Matching powers in a factorization for a decic potential on the line

(a) A particle on the line has H = −d²/dx² + V with V = x¹⁰ − x⁸ − 15x⁶/4 − 5x⁴ + 27x²/4 (ħ²/2m = 1). E₀ is its lowest energy among odd states. Choose the factorization so as to cancel as much of V as possible. Does it give E₀ exactly?
(b) As in (a), with V = x¹⁰ − 2x⁸ − 3x⁶ − 3x⁴ + 37x²/4.
(c) As in (a), with V = x¹⁰ − 3x⁸ − 7x⁶/4 − x⁴ + 47x²/4.

Bounds are rounded outwards (lower ones down, upper ones up). Gaps and percentages come from the rounded numbers as printed.

(a) Writing ψ = xf(|x|) makes f a radial function in 3 dimensions, with ∇²f = f″ + 2f′/x and weight x². Below, x stands for |x|.

For real W(x), integrating ‖f′ + Wf‖² by parts gives H = A†A + U, with A = d/dx + W and U = V + div W − W², where div W = W′ + 2W/x (it is enough to treat f that vanish near x = 0). As A†A ≥ 0, E₀ ≥ inf U, and a number lies under U if the difference can be written with no negative term. Take W = ax⁵ + bx³ + kx, and cancel the coefficients in U of
  x¹⁰: 1 − a² = 0, take a = 1
  x⁸: −2ab − 1 = −2b − 1 = 0, so b = −1/2
  x⁶: −2ak − b² − 15/4 = −2k − 4 = 0, so k = −2

With W = x⁵ − x³/2 − 2x,
  div W = 7x⁴ − 5x²/2 − 6 and W² = x¹⁰ − x⁸ − 15x⁶/4 + 2x⁴ + 4x²
  U = x²/4 − 6
  U + 6 = x²/4 ≥ 0
so E₀ ≥ −6, though not with equality, as U isn't constant.

Upper bound. The mean energy of any trial state is at least E₀. Take f = φ = x^(25/2) e^(−4x²), so that f′/φ = 25/(2x) − 8x. Averaging over the normalized φ², ⟨xⁿ⁺²⟩/⟨xⁿ⟩ = (n + 28)/16, so ⟨1/x²⟩ = 8/13, ⟨x²⟩ = 7/4, ⟨x⁴⟩ = 105/32, ⟨x⁶⟩ = 105/16, ⟨x⁸⟩ = 1785/128 and ⟨x¹⁰⟩ = 16065/512. Then
  kinetic = ⟨64x² − 200 + 625/(4x²)⟩ = 112 − 200 + 1250/13 = 106/13
  potential = ⟨x¹⁰ − x⁸ − 15x⁶/4 − 5x⁴ + 27x²/4⟩ = 16065/512 − 1785/128 − 1575/64 − 525/32 + 189/16 = −6027/512
and E₀ ≤ 106/13 − 6027/512 = −24079/6656 < −3.61.

So −6.00 ≤ E₀ ≤ −3.61, a gap of 15% of the height above the bottom of the well (15.7). Numerically (uncertified) E₀ ≈ −5.575. On the same scale the lower bound misses it by 2.7%, and the upper by 13%.

(b) Take W = ax⁵ + bx³ + kx, and cancel the coefficients in U of
  x¹⁰: 1 − a² = 0, take a = 1
  x⁸: −2ab − 2 = −2b − 2 = 0, so b = −1
  x⁶: −2ak − b² − 3 = −2k − 4 = 0, so k = −2

With W = x⁵ − x³ − 2x,
  div W = 7x⁴ − 5x² − 6 and W² = x¹⁰ − 2x⁸ − 3x⁶ + 4x⁴ + 4x²
  U = x²/4 − 6
  U + 6 = x²/4 ≥ 0
so E₀ ≥ −6, though not with equality, as U isn't constant.

Upper bound. Take f = φ = x^(33/2) e^(−9x²/2), so that f′/φ = 33/(2x) − 9x. Averaging over the normalized φ², ⟨xⁿ⁺²⟩/⟨xⁿ⟩ = (n + 36)/18, so ⟨1/x²⟩ = 9/17, ⟨x²⟩ = 2, ⟨x⁴⟩ = 38/9, ⟨x⁶⟩ = 760/81, ⟨x⁸⟩ = 5320/243 and ⟨x¹⁰⟩ = 117040/2187. Then
  kinetic = ⟨81x² − 297 + 1089/(4x²)⟩ = 162 − 297 + 9801/68 = 621/68
  potential = ⟨x¹⁰ − 2x⁸ − 3x⁶ − 3x⁴ + 37x²/4⟩ = 117040/2187 − 10640/243 − 760/27 − 38/3 + 37/2 = −55045/4374
and E₀ ≤ 621/68 − 55045/4374 < −3.45.

So −6.00 ≤ E₀ ≤ −3.45, a gap of 14% of the height above the bottom of the well (17.8). Numerically (uncertified) E₀ ≈ −5.504. On the same scale the lower bound misses it by 2.8%, and the upper by 12%.

(c) Take W = ax⁵ + bx³ + kx, and cancel the coefficients in U of
  x¹⁰: 1 − a² = 0, take a = 1
  x⁸: −2ab − 3 = −2b − 3 = 0, so b = −3/2
  x⁶: −2ak − b² − 7/4 = −2k − 4 = 0, so k = −2

With W = x⁵ − 3x³/2 − 2x,
  div W = 7x⁴ − 15x²/2 − 6 and W² = x¹⁰ − 3x⁸ − 7x⁶/4 + 6x⁴ + 4x²
  U = x²/4 − 6
  U + 6 = x²/4 ≥ 0
so E₀ ≥ −6, though not with equality, as U isn't constant.

Upper bound. Take f = φ = x^(45/2) e^(−5x²), so that f′/φ = 45/(2x) − 10x. Averaging over the normalized φ², ⟨xⁿ⁺²⟩/⟨xⁿ⟩ = (n + 48)/20, so ⟨1/x²⟩ = 10/23, ⟨x²⟩ = 12/5, ⟨x⁴⟩ = 6, ⟨x⁶⟩ = 78/5, ⟨x⁸⟩ = 1053/25 and ⟨x¹⁰⟩ = 14742/125. Then
  kinetic = ⟨100x² − 450 + 2025/(4x²)⟩ = 240 − 450 + 10125/46 = 465/46
  potential = ⟨x¹⁰ − 3x⁸ − 7x⁶/4 − x⁴ + 47x²/4⟩ = 14742/125 − 3159/25 − 273/10 − 6 + 141/5 = −3381/250
and E₀ ≤ 465/46 − 3381/250 = −9819/2875 < −3.41.

So −6.00 ≤ E₀ ≤ −3.41, a gap of 13% of the height above the bottom of the well (20.6). Numerically (uncertified) E₀ ≈ −5.420. On the same scale the lower bound misses it by 2.8%, and the upper by 9.8%.